Zero-point energy of ¹³³Cs¹²C from local energies

The ⁴Σ⁻ state of ¹³³Cs¹²C, not rotating and with electron spin ignored, is modelled in cm⁻¹ on the whole line by

H = −1.853 d²/dx² + V, V = 11830y² + 500y³ + 200y⁴, y = 1 − e⁻ˣ < 1.

Here x = 1.1(r − 2.769) for a bond length r in Å, and the reduced mass 11.006 u gives the kinetic coefficient K = 1.853. V was fitted to B3LYP/def2-TZVPP energies from 2.42 to 3.35 Å (rms error 3 cm⁻¹ about its unrounded minimum) and made to keep a single well outside that range; the rounded numbers define H.

Enclose the lowest eigenvalue E₀, and test the spectroscopic formulas for ¹³³Cs¹²C against it. All claims are about this model, not about experiment.

Bounds, including any figure marked "at least", are rounded outwards (lower ones down, upper ones up). Slacks and percentages come from the printed numbers.

Expanding, V = 11830(x² − 0.9577x³ + 0.5368x⁴ + …). Perturbation theory then gives levels Y₀₀ + ωₑ(v + ½) − ωₑxₑ(v + ½)², with ωₑ = 2√(1.853·11830) = 296.1147750, ωₑxₑ = 1.6947391 and Dunham's constant Y₀₀ = 0.0012339.

A Morse curve D(y − η)² has levels (2v + 1)√(KD)(1 − η) − K(v + ½)². With D = 11523 and η = −0.0003, V minus that curve is about −0.001037 − 6.914y + 307y² + 500y³ + 200y⁴, which is at least −0.04 (lowest at y = 0.011). So

E₀ ≥ √(1.853·11523)·1.0003 − 1.853/4 − 0.04 ≥ 145.66.

For A = d/dx + W(y), H = K A†A + U with U = V − KW² + K(1 − y)dW/dy, so E₀ ≥ min U. A linear W repeats the Morse comparison. A term wy² in W would cancel the 500y³ at w ≈ 1.69, and keeps U bounded below for |w| < √(200/1.853) = 10.4. Take

W = −0.47887 + 79.899y + 1.688y²,
U ≈ 147.6279 − 0.0009853y − 2.534y² + 0.1736y³ + 194.7y⁴.

U has minima 147.6197 at y = −0.081 and 147.6197 at y = 0.080, so E₀ ≥ 147.619. That removes 99% of the Morse bound's slack. It is still 0.016 under the best upper bound below, 147.6348639. In an uncertified grid solution the discarded K⟨A†A⟩ accounts for under 10⁻⁵ cm⁻¹, and the rest is the mean of U above the bound.

From above, take φ = exp(−79.53x − 80e⁻ˣ). Integrating by parts, 160⟨yⁿ⁺¹⟩ = (0.94 − n)⟨yⁿ⟩ + n⟨yⁿ⁻¹⟩, so ⟨y⟩ = 0.005875, ⟨y²⟩ = 0.0062477969, ⟨y³⟩ = 3.2046×10⁻⁵ and ⟨y⁴⟩ = 0.00011673. The kinetic energy is 1.853·79.53/2, and

E₀ ≤ ⟨H⟩ ≈ 73.684545 + 73.911437 + 0.016023 + 0.023347, at most 147.63536.

The local energy Hφ/φ ≈ 147.831 − 8.894y − 29.2y² + 500y³ + 200y⁴ has variance σ² = 0.43160. Also V ≥ 11530(y + 0.0008)² − 0.3, which puts E₁ above 434.3. Temple's inequality, E₀ ≥ ⟨H⟩ − σ²/(E₁ − ⟨H⟩), then lowers ⟨H⟩ by 0.43160/(434.3 − 147.63536) ≈ 0.001506, to E₀ ≥ 147.63384.

Now multiply φ by a polynomial F(y). Any positive ψ gives Barta's bound E₀ ≥ min Hψ/ψ, which is the factorization with W = −ψ′/ψ; a linear program chooses F for it. Temple's bound uses the F of lowest energy (Ritz's). Each slack is the distance below 147.6348639, relative to the anharmonic shift |E₀ − ωₑ/2| = 0.423.

degree ≤ | Barta | slack | Temple | slack | Ritz (upper) | time
0 | −763.92 | 215000% | 147.63384 | 0.24% | 147.63536 | 200 ms
2 | 146.19 | 342% | 147.63413 | 0.17% | 147.63523 | 400 ms
4 | 147.583 | 12% | 147.6348623 | 0.00038% | 147.6348642 | 500 ms
6 | 147.6329 | 0.46% | 147.6348638 | 2.4×10⁻⁵% | 147.6348639 | 800 ms
8 | 147.634805 | 0.014% | 147.6348638 | 2.4×10⁻⁵% | 147.6348639 | 1.2 s

Barta's certificate for degree ≤ 6 is F = 1 + 0.008988y + 0.05358y² − 0.5247y³ − 0.565y⁴ − 0.4y⁵ + 0.43y⁶. Its local energy dips to 147.63299 at y = −0.162, 147.63299 at y = −0.016 and 147.63303 at y = 0.116, while φ has an rms width of 0.079 in y. Sturm's theorem shows that neither F nor (H − 147.6329)(Fφ)/φ has a root with y ≤ 1.

Barta's bound passes Temple's for φ alone at degree 8. For ¹³³Cs¹²C the best enclosure is 147.6348638 ≤ E₀ ≤ 147.6348639 cm⁻¹. Hence ωₑ/2 = 148.057 is too high by at least 0.42, ωₑ/2 − ωₑxₑ/4 = 147.63370 is too low by at least 0.0011 and ωₑ/2 − ωₑxₑ/4 + Y₀₀ = 147.6349366 is too high by at least 7.2×10⁻⁵.

Gaps and ratios use the printed bounds unless stated. Intermediate decimals and uncertified values are each rounded from full precision. The final lower bound is the table's at degree 6, and the worked certificates are lower rungs.